Bottom of the lowest band, from local energies, in a simple cubic lattice with space group P4̄3m

A particle in the infinite continuum has H = −∇² + V, where

V = C₁ − 0.2 C₂
C₁ = cos x cos y cos z
C₂ = sin 2x sin y sin z + cyclic

Lengths are in units of a/2π and energies of (2πħ/a)²/2m, for a cube of side a. Reciprocal vectors G = (h, j, l) have integer entries, and |G|² = h² + j² + l². Bound the least energy E₀, which is measured from V's mean. “+ cyclic” adds the two images, under x → y → z → x, of all the terms before it in its sum.

Bounds and percentage ranges are rounded outwards (lower limits down, upper ones up). Percentages come from the printed numbers.

Term by term V ≥ −(1×1 + 0.2×3) = −1.6, and subdividing the cell proves V ≥ v = −1.01. To improve on E₀ ≥ −1.01, write H = (∇ + ∇S)†·(∇ + ∇S) + ε, with S real and periodic. Here ε = V + ∇²S − |∇S|² is the local energy of exp(−S). The first term is nonnegative and annihilates exp(−S), so min ε ≤ E₀ ≤ max ε (Barta).

Build S from C₁ and C₂. Each symmetrized wave C below has −∇²C = tC, so its coefficient in ∇Cᵢ·∇Cⱼ is that in CᵢCⱼ times (tᵢ + tⱼ − t)/2.

wave | t | size at most
C₁ | 3 | 1
C₂ | 6 | 3
C₃ = cos(x + y) + cos(x − y) + cyclic | 2 | 6
C₄ = cos 2x + cos 2y + cos 2z | 4 | 3
C₅ = cos 2x cos y cos z + cyclic | 6 | 3
C₆ = cos(2x + 2y) + cos(2x − 2y) + cyclic | 8 | 6
C₇ = sin 2x sin 2y sin z + cyclic | 9 | 3
C₈ = cos 3x cos y + cos 3x cos z + cyclic | 10 | 6
C₉ = cos 2x cos 2y cos 2z | 12 | 1
C₁₀ = cos 3x cos 2y cos z + cos 3x cos y cos 2z + cyclic | 14 | 6
C₁₁ = cos 4x + cos 4y + cos 4z | 16 | 3
C₁₂ = sin 3x sin 2y sin 2z + cyclic | 17 | 3
C₁₃ = cos(3x + 3y) + cos(3x − 3y) + cyclic | 18 | 6
C₁₄ = cos 4x cos 2y + cos 4x cos 2z + cyclic | 20 | 6
C₁₅ = cos 3x cos 3y cos 2z + cyclic | 22 | 3
C₁₆ = cos 4x cos 2y cos 2z + cyclic | 24 | 3

C₁² = 1/8 + (1/8) C₄ + (1/16) C₆ + (1/8) C₉, so |∇C₁|² = 3/8 + (1/8) C₄ − (1/16) C₆ − (3/8) C₉
C₁C₂ = (1/8) C₇ + (1/8) C₁₂, so ∇C₁·∇C₂ = −(1/2) C₁₂
C₂² = 3/8 + (1/8) C₃ − (1/4) C₄ − (1/4) C₅ + (1/16) C₆ − (1/4) C₈ + (1/4) C₁₀ − (1/8) C₁₁ + (1/8) C₁₃ + (1/8) C₁₄ − (1/4) C₁₅ − (1/8) C₁₆, so |∇C₂|² = 9/4 + (5/8) C₃ − C₄ − (3/4) C₅ + (1/8) C₆ − (1/4) C₈ − (1/4) C₁₀ + (1/4) C₁₁ − (3/8) C₁₃ − (1/2) C₁₄ + (5/4) C₁₅ + (3/4) C₁₆

For S = s₁C₁ + s₂C₂, ε has mean −0.375 s₁² − 2.25 s₂², and its terms include C₁ times 1 − 3 s₁ and C₂ times −0.2 − 6 s₂.

The coefficients 1/3 and −1/30 would make ∇²S cancel V. Tuned for a term-by-term estimate, S = 0.33 C₁ − 0.033 C₂ gives
ε = −0.04328775 + 0.01 C₁ − 0.002 C₂ − 0.000680625 C₃ − 0.0125235 C₄ + 0.00081675 C₅ + 0.006670125 C₆ + 0.00027225 C₈ + 0.0408375 C₉ + 0.00027225 C₁₀ − 0.00027225 C₁₁ − 0.01089 C₁₂ + 0.000408375 C₁₃ + 0.0005445 C₁₄ − 0.00136125 C₁₅ − 0.00081675 C₁₆.
The waves add up to at most 0.18997 in size, so E₀ ≥ −0.2333.

Tuned for the true minimum, S = 0.32 C₁ − 0.034 C₂ gives
ε = −0.041001 + 0.04 C₁ + 0.004 C₂ − 0.0007225 C₃ − 0.011644 C₄ + 0.000867 C₅ + 0.0062555 C₆ + 0.000289 C₈ + 0.0384 C₉ + 0.000289 C₁₀ − 0.000289 C₁₁ − 0.01088 C₁₂ + 0.0004335 C₁₃ + 0.000578 C₁₄ − 0.001445 C₁₅ − 0.000867 C₁₆.
At (0, 0, π/2), ε ≈ −0.1024, and subdivision proves −0.1064 ≤ ε ≤ 0.041 everywhere.

Since min ε is concave in S, it can be maximized numerically, and then proved by subdivision. The listed waves join S in order of their terms' sizes in the last ε above. The shortfall is measured from the upper end of −0.04433 ≤ E₀ ≤ −0.04432, which Ritz's method and a Schur complement give in 700 fully symmetric functions (the ground state is positive, so it has that symmetry).

waves in S | rounded coefficients of C₁, C₂ | E₀ ≥ | relative shortfall | time
C₁ and C₂ | 0.32, −0.035 | −0.1064 | 140% | 0.1 s
+ C₆, C₉ | 0.33, −0.031 | −0.0779 | 76% | 0.9 s
+ C₃, C₄, C₁₂ | 0.33, −0.033 | −0.0515 | 16% | 5.3 s
+ C₅, C₁₃, C₁₄, C₁₅, C₁₆ | 0.33, −0.033 | −0.0488 | 10% | 0.8 s
+ C₇, C₈, C₁₀, C₁₁ | 0.33, −0.033 | −0.0482 | 8.8% | 1.0 s

Add one wave to C₁ and C₂ and optimize again, for six of the 14 others. C₄ with a rounded coefficient of −0.0058 gives E₀ ≥ −0.0846 (removing 35% of the shortfall), C₆ with 0.0012 gives −0.0879 (30%) and C₉ with 0.0023 gives −0.0802 (42%). C₃, C₁₂ and C₁₅ each remove little or nothing.

Second-order perturbation theory gives −1²×(1/8)/3 − 0.2²×(3/8)/6 ≈ −0.044167, which is provably too high, by 0.34% to 0.37% of |E₀|.